Relaxation of a shock in a biased exclusion process with up to 4 particles a site

A particle hops from a site with a to a neighbour with b at rate u(a)v(b) times 4/5 to the right and 1/5 to the left, where u(1…4) = 1, 1, 1, 2 and v(0…3) = 2, 2, 1, 1. Detailed balance makes minus the generator similar to a symmetric H = Σhᵢ on the infinite chain. Bound Δ, the infimum of its positive spectrum over finite changes to the empty chain, the full chain and the kink that is empty on the left and full on the right.

All bounds are rounded outwards (lower ones down, upper ones up). The percentage width comes from the printed bounds.

By occupations, minus the generator has these nonzero blocks on one bond:
01 10 (and 1 more with this spectrum): [[2,−2], [−8,8]]/5, eigenvalues 0, 2
02 11 20: [[2,−2,0], [−8,10,−2], [0,−8,8]]/5, eigenvalues 0, 6/5, 14/5
03 12 21 30: [[2,−2,0,0], [−4,6,−2,0], [0,−8,9,−1], [0,0,−8,8]]/5, characteristic polynomial x(25x³ − 125x² + 188x − 84), eigenvalues 0, 0.823, 1.56, 2.62
04 13 22 31 40: [[4,−4,0,0,0], [−4,6,−2,0,0], [0,−4,5,−1,0], [0,0,−8,9,−1], [0,0,0,−16,16]]/5, characteristic polynomial x(625x⁴ − 5000x³ + 13625x² − 14850x + 5256), eigenvalues 0, 0.688, 1.61, 2.11, 3.59
14 23 32 41: [[4,−4,0,0], [−4,5,−1,0], [0,−4,5,−1], [0,0,−16,16]]/5, characteristic polynomial x(25x³ − 150x² + 253x − 116), eigenvalues 0, 0.751, 1.78, 3.47
24 33 42: [[2,−2,0], [−4,5,−1], [0,−8,8]]/5, eigenvalues 0, 1, 2
The largest eigenvalue of any block is at most 18/5. The slowest blocks on two bonds are
3 particles: eigenvalues 0, 0.654, 1.16, 1.53, 1.65, …
4 particles: eigenvalues 0, 0.594, 1.09, 1.44, 1.57, …
5 particles: eigenvalues 0, 0.638, 1.06, 1.40, 1.67, …
6 particles: eigenvalues 0, 0.642, 1.12, 1.23, 1.53, …
7 particles: eigenvalues 0, 0.577, 1.06, 1.26, 1.65, …
8 particles: eigenvalues 0, 0.530, 1.01, 1.32, 1.67, …
9 particles: eigenvalues 0, 0.623, 1.22, 1.48, 2, …
244 334 343 424 433 442: [[2,−2,0,0,0,0], [−4,7,−2,−1,0,0], [0,−8,10,0,−2,0], [0,−8,0,10,−2,0], [0,0,−8,−4,13,−1], [0,0,0,0,−8,8]]/5, characteristic polynomial x(5x − 7)(x − 2)(5x − 18)(25x² − 75x + 42), eigenvalues 0, (15 − √57)/10, 7/5, 2, (15 + √57)/10, …

Upper bounds. A lone particle or hole has the band w(1 − (4/5)cos k), with w = 2, so Δ ≤ 2/5. A kink's sector has exactly one zero mode, so by min–max the second level of any truncation is at least Δ. The configurations …0044…, …001344…, …0010344…, …002244…, …0014344… give [[4,−4,0,0,0], [−4,10,−2,−2,−2], [0,−8,14,0,0], [0,−4,0,9,0], [0,−8,0,0,16]]/5, whose lowest level is about 0.223 and whose second is at most 1.42. A droplet, a few particles in the empty chain or holes in the full one, has no zero mode, so its first level counts. It is taken up to translation, at k = 0. Keeping more and more configurations, and leaving out sectors that repeat a last bound:
sector of | configurations kept | Δ ≤ | seconds, including any abandoned larger truncations
…0044… | 5, 23, 226 | 1.42, 0.768, 0.438 | 0.6
…00144… | 7, 29, 272 | 1.47, 0.852, 0.480 | 0.7
…00244… | 8, 32, 290 | 1.36, 0.869, 0.470 | 0.7
…00344… | 7, 29, 272 | 1.37, 0.812, 0.451 | 0.5
…00200… | 3, 5, 9, 15, 31 | 0.885, 0.763, 0.726, 0.721, 0.721 | 0.05
…00300… | 6, 15, 45, 120, 496 | 1.18, 1.01, 0.959, 0.956, 0.956 | 0.9
…00400… | 7, 22, 95, 372 | 1.82, 1.34, 1.18, 1.17 | 1
…004100… | 12, 45, 238 | 1.97, 1.49, 1.35 | 1
…44144… | 6, 15, 45, 120, 496 | 1.40, 1.08, 0.989, 0.981, 0.981 | 0.9
…44044… | 7, 22, 95, 372 | 2.16, 1.49, 1.23, 1.20 | 0.9
…440344… | 12, 45, 238 | 2.31, 1.67, 1.42 | 1

Lower bounds. Let εₘ be the least nonzero level of m consecutive terms with open ends. Terms more than 1 apart commute, so their products are ≥ 0, and ‖h‖ ≤ 18/5. Squaring the block and adding its translates, as Knabe did, then gives Δ ≥ (mεₘ − 18/5)/(m − 1), which no length below makes positive. More flexibly, a semidefinite program makes Σᵢⱼhᵢhⱼ/(m − |i − j|) − γΣhᵢ/m + Y⊗1 − 1⊗Y ≥ 0 on the block, where Y acts on the excited states of m − 1 terms, within each class of strings that they connect. Over all translates Y cancels and only distant products are missing, so H² ≥ γH and Δ ≥ γ.
m | largest matrix | εₘ ≥ | particles in it | unknowns in Y | γ | seconds
2 | 19 | 0.5298 | 8 | 30 | 0.309 | 0.1
3 | 85 | 0.4626 | 12 | 813 | 0.338 | 1
4 | 381 | 0.4174 | 12 | – | not run | 0.5

What mattered at m = 3. Each version of that inequality is limited by a worst block state (uncertified), whose products at distance 0, 1, … add up to about the best γ, in units of its energy. With Y = 0 it has 43, 43, 14% of its energy on successive terms, whereas Y forces equal shares.
version | % of its energy in the leading parts of h, by particles n on the bond | products by distance | γ
Y = 0 | n = 7: 31, n = 4: 29, n = 6: 21, n = 5: 19 | 1.259, −1.153, 0.001 | 0.106
no products beyond distance 1 | n = 4: 28, n = 7: 28, n = 5: 12, n = 6: 11, the rest: 21 | 1.330, −0.999 | 0.331
full | n = 7: 29, n = 4: 26, n = 5: 12, n = 6: 11, the rest: 22 | 1.346, −1.010, 0.003 | 0.338

So 0.338 ≤ Δ ≤ 2/5, a width of 16% of the upper bound.